Lower bounds from spin-reflection positivity for an acyclic C₁₂H₁₄ hydrocarbon in the Pariser–Parr–Pople model

The molecule is C₁₂H₁₄, with the SMILES C=CC=CC(=C)C(=C)C(=C)C=C. Its 12 carbons, numbered in that order, have one π orbital each, and the 11 bonds are 1–2–3–4–5–6, 7–8, 9–10, 11–12, 5–7, 7–9 and 9–11. The Hamiltonian is H = −Σ tᵢⱼhᵢⱼ + U Σ nᵢ↑nᵢ↓ + Σ Vᵢⱼ(nᵢ − 1)(nⱼ − 1), where hᵢⱼ = Σσ (c†ᵢσ cⱼσ + h.c.) hops along a bond. The hopping tᵢⱼ is 2.2 eV on 2–3, 4–5, 5–7, 7–9 and 9–11, and 2.6 eV on the other bonds, with U = 8 eV. The geometry is idealized as flat, with bonds of 1.4 Å and 120° angles; 1–2–3–4, 2–3–4–5, 3–4–5–7, 4–5–7–9, 5–7–9–11 and 7–9–11–12 are trans. The last sum has each pair of atoms once. At r Å apart, Vᵢⱼ is the screened form U/(2√(1 + 0.6117r²)) rounded to 0.01 eV, which at the shortest distances gives 2.70 eV at 1.40 Å, 1.87 eV at 2.42 Å and 1.66 eV at 2.80 Å.

E(M) is the lowest energy of this finite lattice model with 12 π electrons and Sᶻ = M, that is, with total spin at least M. We certify these energies and the spin gap.

Bounds are rounded outwards (lower ones down, upper ones up), unless marked ≈. Differences and percentages come from the printed numbers, and errors marked < are rounded up.

Atoms 1, 3, 5, 8, 9 and 12 form one sublattice, against six in the other, and we start from half the difference, M = 0. Exchange particles and holes for the down spins, with a sign on one sublattice. A state becomes a 924×924 matrix W, indexed by the occupations a of six up electrons and b of six down holes. H acts as L(W) = TW + WT + D∘W, where T is the spinless hopping, ∘ multiplies entries, and D(a, b) = ½Σᵢⱼ Vᵢⱼ(aᵢ − bᵢ)(aⱼ − bⱼ) with Vᵢᵢ = 8 eV. Moving one electron from atom 1 to 2 costs D = 8 − 2.7 = 5.3 eV. The matrix V has no eigenvalue below 4.61 eV, so the cross term −a·Vb is minus a Gram matrix.

Replacing a Hermitian W by |W| can't raise that term and changes no other, so some lowest state has W₀ ⪰ 0 (Lieb). If W ≻ 0 and L(W) ⪰ eW, then E(0) tr(W₀W) = tr(W₀L(W)) ≥ e tr(W₀W). This matrix form of Barta's bound needs only 924×924 factorizations for 853,776 amplitudes. The Hückel levels are ±5.161, ±4.197, ±3.384, ±2.301, ±1.523 and ±1.203 eV. W = 1 has L(W) = 2T, so the lowest six give e ≈ 2×(−17.769) = −35.538 eV. The best determinant found gives −19.65922 eV and a converged Lanczos vector −22.56533 eV. Errors below are measured from the latter, as shares of the correlation energy between the two, 2.90611 eV.

The matrix exp(−βT) is a projected spin-density-wave state, and multiplying its entries by exp(−gD), a Jastrow factor, keeps it positive (β and g are in 1/eV). With tr W² = 1 and δ = 10⁻⁷ added to the diagonal, the largest e and the Rayleigh quotient bracket E(0) (a dash is below −100):

β | g = 0 | g = 0.02 | g = 0.05 | g = 0.07 | g = 0.1
0.2 | [−25.0, −17.4] | [−25.6, −16.7] | [−26.5, −15.5] | [−27.1, −14.6] | [−28.0, −13.1]
0.4 | [–, −20.3] | [−59, −20.6] | [−23.53, −20.6] | [−24.0, −20.2] | [−25.0, −19.2]
0.5 | [–, −20.4] | [−89, −21.0] | [−29.0, −21.4] | [−23.36, −21.3] | [−24.4, −20.6]
1 | [–, −19.6] | [–, −20.8] | [−61, −21.93] | [−41, −22.29] | [−30.9, −22.24]
2 | [–, −19.2] | [–, −20.4] | [−90, −21.72] | [−71, −22.15] | [−54, −22.22]
5 | [–, −19.2] | [–, −20.4] | [–, −21.70] | [–, −22.13] | [–, −22.21]

The best lower bound here, at β = 0.5 and g = 0.07, errs by 27%, and the best upper bound, at β = 1 and g = 0.07, by 9.5%. The latter state's own lower bound is worse than that of W = 1. Lanczos vectors grown from W = 1 needn't be positive, so δ is tuned for their lower bounds.

steps | least eigenvalue of W | δ | E(0) ≥ | error | E(0) ≤ | error
4 | −0.04 | 0.1 | −28.44 | 202% | −17.329 | 180%
8 | −0.02 | 0.1 | −24.94 | 82% | −21.762 | 28%
12 | −0.006 | 0.1 | −28.49 | 204% | −22.539 | 0.91%
16 | −8×10⁻⁴ | 0.01 | −28.53 | 205% | −22.56476 | 0.020%
24 | −6×10⁻⁶ | 3×10⁻⁵ | −23.15 | 20% | −22.56533 | <0.0004%

After 75 Lanczos steps, W's eigenvalues begin 0.847, 0.254, 0.228, 0.202 and 0.176, and 68 of the 924 are below 10⁻⁷. With δ = 10⁻¹⁰ it proves −22.56535 ≤ E(0) ≤ −22.56533 eV, in 7.4 s. Other sectors go the same way.

M | size of W | free electrons | E(M) ≥ | E(M) ≤ | E(M) − E(M − 1)
0 | 924 | −35.538 | −22.5654 | −22.5653 | –
1 | 792 | −33.132 | −20.7958 | −20.7957 | [1.7695, 1.7697]
2 | 495 | −30.086 | −18.7219 | −18.7218 | [2.0738, 2.0740]
3 | 220 | −25.484 | −15.8467 | −15.8466 | [2.8751, 2.8753]
4 | 66 | −18.716 | −11.5104 | −11.5103 | [4.3362, 4.3364]
5 | 12 | −10.322 | −6.3595 | −6.3594 | [5.1508, 5.1510]
6 | 1 | 0.000 | 0.0000 | 0.0000 | [6.3594, 6.3595]

So the ground state is a singlet, and the lowest state of higher spin is 1.7695 to 1.7697 eV above it, against 2.406 eV for free electrons.